A random-field ferromagnet on the kagome lattice, repeating every 18 sites

The infinite kagome lattice consists of the integer points (x, y) with x and y not both even, with metric R² = x² + xy + y². Spins σ = ±1 have H = −Σ J σσ′ − Σ η σ, with bonds on the pairs at R² = 1. The couplings have periods (6,0) and (0,4). A cell's sites are a (1,0), b (3,0), c (5,0), d (0,1), e (1,1), f (2,1), g (3,1), h (4,1), i (5,1), j (1,2), k (3,2), l (5,2), m (0,3), n (1,3), o (2,3), p (3,3), q (4,3), r (5,3). Two letters name a bond, which may cross into the next cell. Unless listed, J = 1 and η = 0.

Sample 1: η = −1 on d, p; η = 1 on r; η = −2 on g; η = 2 on e; η = −3 on f, n; η = 3 on l; η = −4 on c; η = 4 on j, m, o.
Sample 2: η = 1 on a, m; η = 2 on i, n; η = −3 on c, p; η = 3 on d, g, j; η = −4 on b, r; η = 4 on f.
Sample 3: η = 1 on h; η = −2 on e, i; η = 2 on g; η = −3 on o; η = 3 on l, p.
Sample 4: η = −1 on e, l; η = −2 on c; η = 2 on g, j; η = −4 on k, m, r; η = 4 on a, p.

Bound each sample's ground-state energy per cell, E₀, over all configurations of the infinite lattice.

Per cell, E = −S + 2W, where S is the sum of the strengths |J| and |η|, and W is that sum over the broken (positive) terms. A path of bonds between opposite fields, written [a…b], must break a bond or an end's field. If such paths are weighted so that those through each term add to at most its strength, their total weight is at most W. Those tried here repeat no letter and have at most 6 terms.

Sample 1 has S = 68. Its shortest candidates have 3 terms ([cm], [cr], [de], [dl], [ef], [fj], [jn], [mn], [no], [op]), and the best weights give W ≥ 9. Breaking cm, cr, ef, fj, jn, mn, no, op, d in every cell (a single letter is a field) would pay for these, but gives [cil] no break. Allowing up to 4, 5 terms (35, 100 candidates) gives 11, 14.
The certificate puts weight 1 on [cm], [de], [ef], [fj], [jn], [mn], [no], [crm], [gko], [pqr], [chil], [cidl], [fbql], [gbpo]. So E₀ ≥ −68 + 2·14 = −40.
Setting σ = +1 on the whole cell breaks c, d, f, g, n, p, so W = 14 and E₀ = −40. The shortest paths proved 64% of W. A ground state can break terms with spare strength only at zero density, and here these are ad, ae, an, ao, ej, fg, gh, hk, jm, kp, lr, j, m, o.

Sample 2 has S = 69. Its shortest candidates have 3 terms ([bf], [bg], [ci], [cm], [mr]), and the best weights give W ≥ 4. Breaking bf, bg, ci, m in every cell would pay for these, but gives [aop] no break. Allowing up to 4, 5 terms (25, 88 candidates) gives 9, 10.
The certificate puts weight 1 on [bf], [bg], [ci], [cm], [chg], [dlr], [gkp], [jmr], [nop], [ilqp]. So E₀ ≥ −69 + 2·10 = −49.
Setting σ = −1 only on b, c, l, p, q, r breaks bf, bg, ch, ci, cm, dl, il, kp, mr, op, so W = 10 and E₀ = −49. The shortest paths proved 40% of W.

Sample 3 has S = 52. Its shortest candidates have 3 terms ([hi], [il], [op]), and the best weights give W ≥ 3. Breaking hi, il, op in every cell would pay for these, but gives [edl] no break. Allowing up to 4, 5 terms (11, 31 candidates) gives 6, 7.
The certificate puts weight 1 on [hi], [il], [op], [okp], [ejfg], [efbg], [ldao]. So E₀ ≥ −52 + 2·7 = −38.
Setting σ = +1 on the whole cell breaks e, i, o, so W = 7 and E₀ = −38. The shortest paths proved 43% of W. Strength is spare on ae, an, bp, bq, ch, ci, cm, cr, de, di, gh, gk, hk, jm, jn, lq, lr, mn, mr, no, pq, qr, l, p.

Sample 4 has S = 64. Its shortest candidates have 3 terms ([ae], [ej], [gk], [jm], [kp]), and the best weights give W ≥ 4. Breaking gk, jm, kp, e in every cell would pay for these, but gives [adl] no break. Allowing up to 4, 5 terms (19, 62 candidates) gives 9, 11.
The certificate puts weight 1 on [ej], [gk], [jm], [kp], [anm], [chg], [kop], [adic], [aedl], [pbqr], [pqlr]. So E₀ ≥ −64 + 2·11 = −42.
Setting σ = −1 only on c, d, h, i, k, l, m, r breaks ad, de, gh, gk, jm, ko, kp, lq, mn, qr, e, so W = 11 and E₀ = −42. The shortest paths proved 36% of W. Strength is spare on ao, bf, bg, cm, cr, ef, fg, fj, hi, hk, il, jn, mr, no, a, k, m, r.

All this took 0.2 s, with the cell's paths already listed.